Boundary terms in a cluster bound for the spinless t–V model on the Shastry–Sutherland lattice at n = 1/2

Spinless fermions move on an infinite two-dimensional lattice with sites A, B, C and D in each cell. Each cell's bonds, with the far end's cell offset in brackets, are of two types:
  α (sides): A–B, A–C, B–D, C–D, B–A(1,0), D–C(1,0), C–A(0,1), D–B(0,1), with t = 1
  β (dimers): A–D, B–C(1,−1), with t = 1.5
Each site has five bonds.

  H = Σ_bonds [−t T_ij + V q_i q_j],

with T_ij = c†_i c_j + h.c. and q_i = n_i − ½. Here V = 2. There are n = 1/2 fermions per site, or 2 per cell, and e is the ground-state energy per site.

Take the cluster B01 C10 A11 B11 C11 D11 B12 C21, with sites numbered 1 to 8 in that order. Sites are named by position, so B10 is site B of cell (1,0). Which equalities between the means of equivalent operators raise its lower bound on e most, starting from equal weights?

Bounds are rounded outwards (lower ones down, upper ones up). Gaps and percentages come from the printed numbers.

Averaging a ground state over the lattice's symmetries keeps its energy and gives equivalent terms equal means. All sites are equivalent. So if a cluster operator h has the same total coefficient, for each type of term, as one cell of H − μ Σ q_i, then 4e = ⟨h⟩, which is at least the lowest level λ of h over all sectors of particle number. Each bound has its own best μ, and a cluster's means refer to a mixture of the lowest states of h with the right density. The cluster has the bonds α 13 23 34 35 46 56 67 68, β 12 36 78. Equal weights give
  h = −(T_12 + T_13 + T_23 + T_34 + T_35 + T_36 + T_46 + T_56 + T_67 + T_68 + T_78) + 2(q_1 q_3 + q_2 q_3 + q_3 q_4 + q_3 q_5 + q_4 q_6 + q_5 q_6 + q_6 q_7 + q_6 q_8) + (4/3)(q_1 q_2 + q_3 q_6 + q_7 q_8) − μ[0.5(q_1 + q_2 + q_3 + q_4 + q_5 + q_6 + q_7 + q_8)],
and e ≥ −1.7791 at μ ≈ 0.00. The largest sector has 70 states. Some of the means that should agree are (uncertified)
  T_13 0.409, T_34 0.444;
  q_1 q_3 −0.030, q_3 q_4 −0.114;
  T_12 0.880, T_36 0.309;
  q_1 q_2 −0.190, q_3 q_6 0.018;
  q_1 −0.060, q_3 −0.199, q_4 0.319.

Upper bounds come from trial states. Uncorrelated sites, filled at random, have energy 0. A Hartree–Fock state with about equal densities on all sites gives e ≤ −1.2706. Separate strips holding 9/10 of the bonds, in matrix-product states of bond dimension 120, give e ≤ −1.2577. A gap is the distance from a lower bound to −1.2706, relative to the energy 1.2706 gained over the uncorrelated sites.

If operators F and G are equivalent in the lattice, a multiple of F − G may be added to h, and the best one forces ⟨F⟩ = ⟨G⟩. Below, operators are averaged over the permutations generated by (7 8), (4 5), (1 2) and (1 7)(2 8)(3 6). For the five types of operator whose means disagree most, among simple ones on up to three orbitals, imposing just the most violated relation gives
  T_12 − T_36, with mean 0.571: e ≥ −1.5404;
  q_4 − q_3, with mean 0.518: e ≥ −1.6424;
  q_4 T_36 − q_3 T_12, with mean 0.262: e ≥ −1.6541;
  q_3 q_6 − q_1 q_2, with mean 0.208: e ≥ −1.6106;
  q_1 q_3 − q_3 q_4, with mean 0.084: e ≥ −1.7124.
Each step below makes such trials and keeps the best, reoptimizing all coefficients. An arrow is a translation, and ~ another symmetry.
step | F | G | their sites | ⟨F⟩, ⟨G⟩ before | both after | lower bound | its rise as a share of the starting gap
1 | T_12 | T_36 | B01 C10 ~ A11 D11 | 0.880, 0.309 | 0.570 | −1.5404 | 47%
2 | q_4 | q_3 | B11 ~ A11 | 0.224, −0.107 | −0.033 | −1.5122 | 5.5%
3 | q_1 | q_4 | B01 → B11 | 0.033, −0.033 | 0.000 | −1.5066 | 1.1%
4 | T_13 | T_34 | B01 A11 ~ A11 B11 | 0.434, 0.361 | 0.387 | −1.4992 | 1.5%
5 | q_3 q_6 | q_1 q_2 | A11 D11 ~ B01 C10 | −0.062, −0.144 | −0.068 | −1.4876 | 2.3%
6 | q_1 q_2 q_3 | q_3 q_4 q_6 | B01 C10 A11 ~ A11 B11 D11 | 0.018, 0.009 | 0.014 | −1.4844 | 0.6%
7 | q_1 T_23 | q_3 T_46 | B01 C10 A11 ~ A11 B11 D11 | −0.101, −0.107 | −0.106 | −1.4841 | 0.1%

Steps 6 and 7 bring in operators that h did not contain. Rounded to three decimals, the final certificate, at μ = 0.888, adds to h
  2.02(T_12 − T_36) + 2.429(q_4 − q_3) + 2.137(q_1 − q_4) + 1.33(T_13 − T_34) + 1.228(q_3 q_6 − q_1 q_2) + 3.136(q_1 q_2 q_3 − q_3 q_4 q_6) + 0.329(q_1 T_23 − q_3 T_46).
With 0, 1, 2, … fermions the lowest levels are about 6.78, −4.45, −5.936, −5.936, −5.937, −5.937, −5.83, −3.20, 3.22. The proved minimum gives e ≥ −5.9367/4 ≥ −1.4842. A separate certificate, not shown, has less rounded coefficients, and its own minimum over all particle numbers gives −1.4841.

Optimizing the weights of H's terms imposes 6 relations and gives −1.4865. Whole families add to that:
family | more relations | lower bound | share of that gap closed
+ q_k q_i q_j | 1 | −1.4843 | 1.0%
+ q_k T_ij | 2 | −1.4854 | 0.5%
+ the families on up to three orbitals together | 3 | −1.4841 | 1.1%
The single families' largest mismatches at the optimized weights are q_1 q_2 q_3 0.017 against q_3 q_4 q_6 0.010; q_4 T_36 −0.045 against q_3 T_12 −0.055.
The last row took 0.1 s from a warm start, and the seven chosen relations reach 100% of its gain over their starting point.

The gap 0.2135 of the best bound splits among the terms of H by the difference of their uncertified means:
term | coefficient per site | mean in the bound | in the best trial state | part of the gap
T_ij on α bonds | −2 | 0.377 | 0.288 | 0.178
q_i q_j on α bonds | 4 | −0.063 | −0.021 | 0.168
T_ij on β bonds | −0.75 | 0.541 | 0.667 | −0.095
q_i q_j on β bonds | 1 | −0.074 | −0.111 | −0.037

Result: −1.4841 ≤ e ≤ −1.2706, a gap of 17%. The lower bound comes from the separate certificate for step 7.